Where are the electrons of Bi¹⁹⁺?

The bismuth ion Bi¹⁹⁺ has 64 electrons and a fixed nucleus, with H = Σᵢ(−½∇ᵢ² − 83/rᵢ) + W (continuum, nonrelativistic, atomic units), where W sums 1/rᵢⱼ over 2016 pairs. Let n count the electrons within R of the nucleus. Bound ⟨n⟩ in an exact ground state, of energy E, for R = 0.024, 0.084, 0.23, 0.42 and 1 bohr.

Bounds are rounded outwards (lower ones down, upper ones up). The gap and percentages come from the printed numbers.

The Hartree–Fock determinant [Kr] 4d¹⁰ 4f¹⁴ 5s² 5p² ³P gives E ≤ −19965. So for any number t, a lower bound L on H + tn gives, in the ground state, t⟨n⟩ ≥ L − E ≥ L + 19965. Smearing the 64 electrons to Gaussians of width s lowers their repulsion, and their difference from a screening charge (charges q shaped like exp(−r²/a²)) has a positive Coulomb energy. Dropping that square gives Onsager's inequality W ≥ Σᵢu(rᵢ) − D, with u(r) = maxₛ[Σq erf(r/√(a² + s²))/r − 1/(√(2π)s)] and D = ΣΣqq′/√(π(a² + a′²)). That leaves independent electrons, whose lowest levels we add up. At t = 0, (q, a) = (2, 0.019), (7.3, 0.057), (18, 0.15), (35.9, 0.39) gives D ≤ 6806.68 (the unrounded sum of self-energies near 84.0, 373, 862, 1318 and cross terms near 274, 269, 207, 924, 750, 1745). At a few radii, with one term for each Gaussian and the smeared electron's self-energy last, adding the terms as rounded:

r | best s | u(r) | screened charge 83 − ru
0.01 | 0.012 | 94 + 140 + 135 + 104 − 33 = 440 | 78.6
0.03 | 0.018 | 60 + 127 + 133 + 104 − 22 = 402 | 70.9
0.1 | 0.038 | 20.0 + 70.2 + 115.1 + 101.2 − 10.5 = 296.0 | 53.4
0.3 | 0.089 | 6.7 + 24.3 + 59.1 + 85.1 − 4.5 = 170.7 | 31.8
1 | 0.36 | 2.00 + 7.30 + 17.99 + 35.62 − 1.11 = 61.80 | 21.2

Lower bounds on the filled levels of −½∇² − 83/r + u are 1s² −3020.63, 2s² −528.85, 2p⁶ −511.78, 3s² −140.84, 3p⁶ −132.40, 3d¹⁰ −116.26, 4s² −44.96, 4p⁶ −41.13, 4d¹⁰ −33.93, 4f¹⁴ −24.01, 5s² −19.89, 5p² −18.35, so E ≥ −13496.94 − 6806.68 ≥ −20304. That gap, 339 or 1.7% of the upper bound's size, gets divided by t, so t can't be small, while a large t distorts the atom.

The term tn is a barrier of radius R for t > 0, which bounds the count from below, and a well for t < 0, which bounds it from above. The screening is refitted each time. The table has the best t tried from a round series, and, if that gives information, a smaller and a larger one.

R | t | L | count
0.024 | 700 | −18984 | ≥ 1.4
0.024 | 1500 | −17640 | ≥ 1.5
0.024 | 3000 | −15701 | ≥ 1.4
0.024 | −700 | −21767 | ≤ 2.6
0.024 | −1500 | −23649 | ≤ 2.5
0.024 | −3000 | −28058 | ≤ 2.7
0.084 | 150 | −18868 | ≥ 7.3
0.084 | 300 | −17587 | ≥ 7.9
0.084 | 700 | −15159 | ≥ 6.8
0.084 | −150 | −21907 | ≤ 13.0
0.084 | −300 | −23714 | ≤ 12.5
0.084 | −700 | −29672 | ≤ 13.9
0.23 | 50 | −18940 | ≥ 20.5
0.23 | 100 | −17708 | ≥ 22.5
0.23 | 200 | −15881 | ≥ 20.4
0.23 | −50 | −21817 | ≤ 37.1
0.23 | −100 | −23543 | ≤ 35.8
0.23 | −200 | −27608 | ≤ 38.3
0.42 | 20 | −19436 | ≥ 26.4
0.42 | 50 | −18349 | ≥ 32.3
0.42 | 100 | −16813 | ≥ 31.5
0.42 | −30 | −21814 | ≤ 61.7
0.42 | −70 | −24027 | ≤ 58.1
0.42 | −150 | −28907 | ≤ 59.7
1 | 15 | −19381 | ≥ 38.9
1 | 30 | −18569 | ≥ 46.5
1 | 70 | −16888 | ≥ 43.9
1 | −700 | −65081 | ≤ 64.5 (no information)

For the barrier of height 50 and radius 0.42, (q, a) = (1.5, 0.017), (5.8, 0.048), (17.2, 0.13), (39.2, 0.54) gives D ≤ 5568.43 and, per electron, the lower bounds 1s² −3006.86, 2s² −512.68, 2p⁶ −496.12, 3s² −118.67, 3p⁶ −110.79, 3d¹⁰ −96.03, 4s² −38.57, 4p⁶ −35.00, 4d¹⁰ −28.20, 4f¹⁴ −18.94, 5s² −17.56, 5p² −16.07, so H + tn ≥ −12779.74 − 5568.43 ≥ −18349. Hence ⟨n⟩ ≥ (−18349 + 19965)/50 ≥ 32.3. Keeping the screening of t = 0 would give only 28.8.

For the well of depth 70 and radius 0.42, (q, a) = (2.5, 0.021), (9.4, 0.067), (15.7, 0.18), (36.1, 0.29) gives D ≤ 7983.44 and, per electron, the lower bounds 1s² −3059.96, 2s² −570.01, 2p⁶ −552.48, 3s² −187.93, 3p⁶ −178.97, 3d¹⁰ −161.49, 4s² −82.50, 4p⁶ −79.16, 4d¹⁰ −73.45, 4f¹⁴ −67.30, 5s² −22.33, 5g² −21.35, so H + tn ≥ −16043.42 − 7983.44 ≥ −24027. Hence ⟨n⟩ ≤ (−24027 + 19965)/(−70) ≤ 58.1. Keeping the screening of t = 0 would give only 59.7.

Taking the best rows, and that the count lies between 0 and 64:

R | subshells with ⟨r⟩ < R | determinant's count | certified count | enclosed charge 83 − ⟨n⟩
0.024 | 1s | 2.0 | 1.5 to 2.5 | 80.5 to 81.5
0.084 | 1s 2s 2p | 10.0 | 7.9 to 12.5 | 70.5 to 75.1
0.23 | 1s 2s 2p 3s 3p 3d | 28.2 | 22.5 to 35.8 | 47.2 to 60.5
0.42 | 1s 2s 2p 3s 3p 3d 4s 4p 4f | 45.6 | 32.3 to 58.1 | 24.9 to 50.7
1 | 1s 2s 2p 3s 3p 3d 4s 4p 4d 4f 5s 5p | 62.8 | 46.5 to 64.0 | 19.0 to 36.5

The intervals span 50%, 46%, 47%, 57% and 28% of the determinant's counts. On average at most 17.5 electrons lie beyond 1 bohr.